How low can the lattice energy of rigid-ion CsNbCl₆ be, over all crystal structures?

Ions are modelled as classical hard spheres with central point charges: Cs⁺ of radius 1.7 Å, Nb⁵⁺ of radius 0.65 Å and Cl⁻ of radius 1.8 Å. Two ions that don't overlap have the energy Z_i Z_j/r, with r in Å, so the unit is e²/(4πε₀ Å), about 14.4 eV. The radii only define a model, which needn't reproduce a real compound. Bound E₀, the infimum of the Ewald energy per formula unit over all periodic arrangements with the composition CsNbCl₆, at any density and with any cell.

Bounds are rounded outwards (lower ones down, upper ones up). Gaps come from the printed bounds.

Onsager spreads each charge over its ion's surface. By Newton's theorem no pair energy changes, and the total with the self-energies Z²/(2R) is a nonnegative field energy. So E₀ ≥ −(1/1.7 + 25/0.65 + 6/1.8)/2 ≈ −(0.5882 + 38.4615 + 3.3333)/2 ≥ −21.2. Shells of like sign may overlap, since that only lowers their repulsion. So the cations' shells can grow by δ if the anions' shrink by δ. The best δ solves 1/(1.7 + δ)² + 25/(0.65 + δ)² = 6/(1.8 − δ)², and δ = 1 gives E₀ ≥ −(1/2.7 + 25/1.65 + 6/0.8)/2 ≈ −(0.3704 + 15.1515 + 7.5)/2 ≥ −11.52.

The contact distances are Cs–Cs 3.4, Cs–Nb 2.35, Cs–Cl 3.5, Nb–Nb 1.3, Nb–Cl 2.45, Cl–Cl 3.6, and the radius ratios are 0.94 and 0.36. Each structure type (or its antitype) below has its free parameters tuned within a range and is shrunk until ions touch. Only the nearest shells are listed.
type | Cl around Cs | Cl around Nb | touching, to 0.5% | volume (Å³) | E, at most
NaSbF₆ | 6 at 3.52, 24 at 6.57 | 6 at 2.55, 24 at 7.01 | Cs–Cl, Cl–Cl | 445 | −8.249
The first is Fm-3m with a = 12.12, Cs at (1/2, 1/2, 1/2), Nb at (0, 0, 0), Cl at (0.21, 0, 0).
The NaSbF₆ type lies 3.271 above the better smearing bound. No shells overlap in it, so all of that is field energy.

More generally, replace each pair energy by a smooth h_ij(r) that is no larger beyond contact. If the matrix of Fourier transforms ĥ_ij(k) is positive semidefinite, the sum of h over all pairs and self-pairs is a sum of squares over k, so E₀ ≥ −[h_CsCs(0) + h_NbNb(0) + 6h_ClCl(0)]/2. A semidefinite program takes h_ij as a Gaussian-smoothed pair energy plus a polynomial in r² times a Gaussian, and interval arithmetic verifies it. Its dual is the relaxed optimum, a set of neighbour shells (uncertified, and counted only above 0.02 neighbours) that no crystal need have. Gaps are relative to the best lattice energy found.
method | Cl touching Cs | Cl touching Nb | h_CsCs(0), h_NbNb(0), h_ClCl(0) | lower bound | gap | seconds (per Gaussian width)
ionic radii | – | – | 0.588, 38.462, 0.556 | −21.2 | 157% | –
shifted radii | – | – | 0.370, 15.152, 1.250 | −11.52 | 40% | –
degree 3 | 0 | 8.21 | 0.337, 10.556, 1.258 | −9.221 | 12% | 1.9
degree 7 | 1.53 | 7.64 | 0.2965, 10.6526, 1.1872 | −9.037 | 9.6% | 2.2
degree 15 | 1.5 | 7.6 | 0.295, 10.663, 1.180 | −9.019 | 9.3% | 4.6
degree 23 | 1.5 | 7.6 | 0.2947, 10.6639, 1.1795 | −9.018 | 9.3% | 10
So −9.018 ≤ E₀ ≤ −8.249.

nearest shells | relaxed optimum | NaSbF₆ type
Cs around Cs | – | 12 at 8.57, 6 at 12.12
Nb around Cs | 0.69 at 6.29, 1.71 at 7.90 | 6 at 6.06, 8 at 10.50
Cl around Cs | 1.5 at 3.50, 5.04 at 6.49 | 6 at 3.52, 24 at 6.57
Nb around Nb | 3.83 at 5.26, 12.2 at 6.81 | 12 at 8.57, 6 at 12.12
Cl around Nb | 7.6 at 2.45, 32.9 at 5.45 | 6 at 2.55, 24 at 7.01
Cl around Cl | 11.2 at 3.60, 18.1 at 5.68 | 4 at 3.60, 4 at 4.97
Without the hard cores between like charges, the bound falls to −10.40, and the optimum has Cl–Cl pairs at 2.10.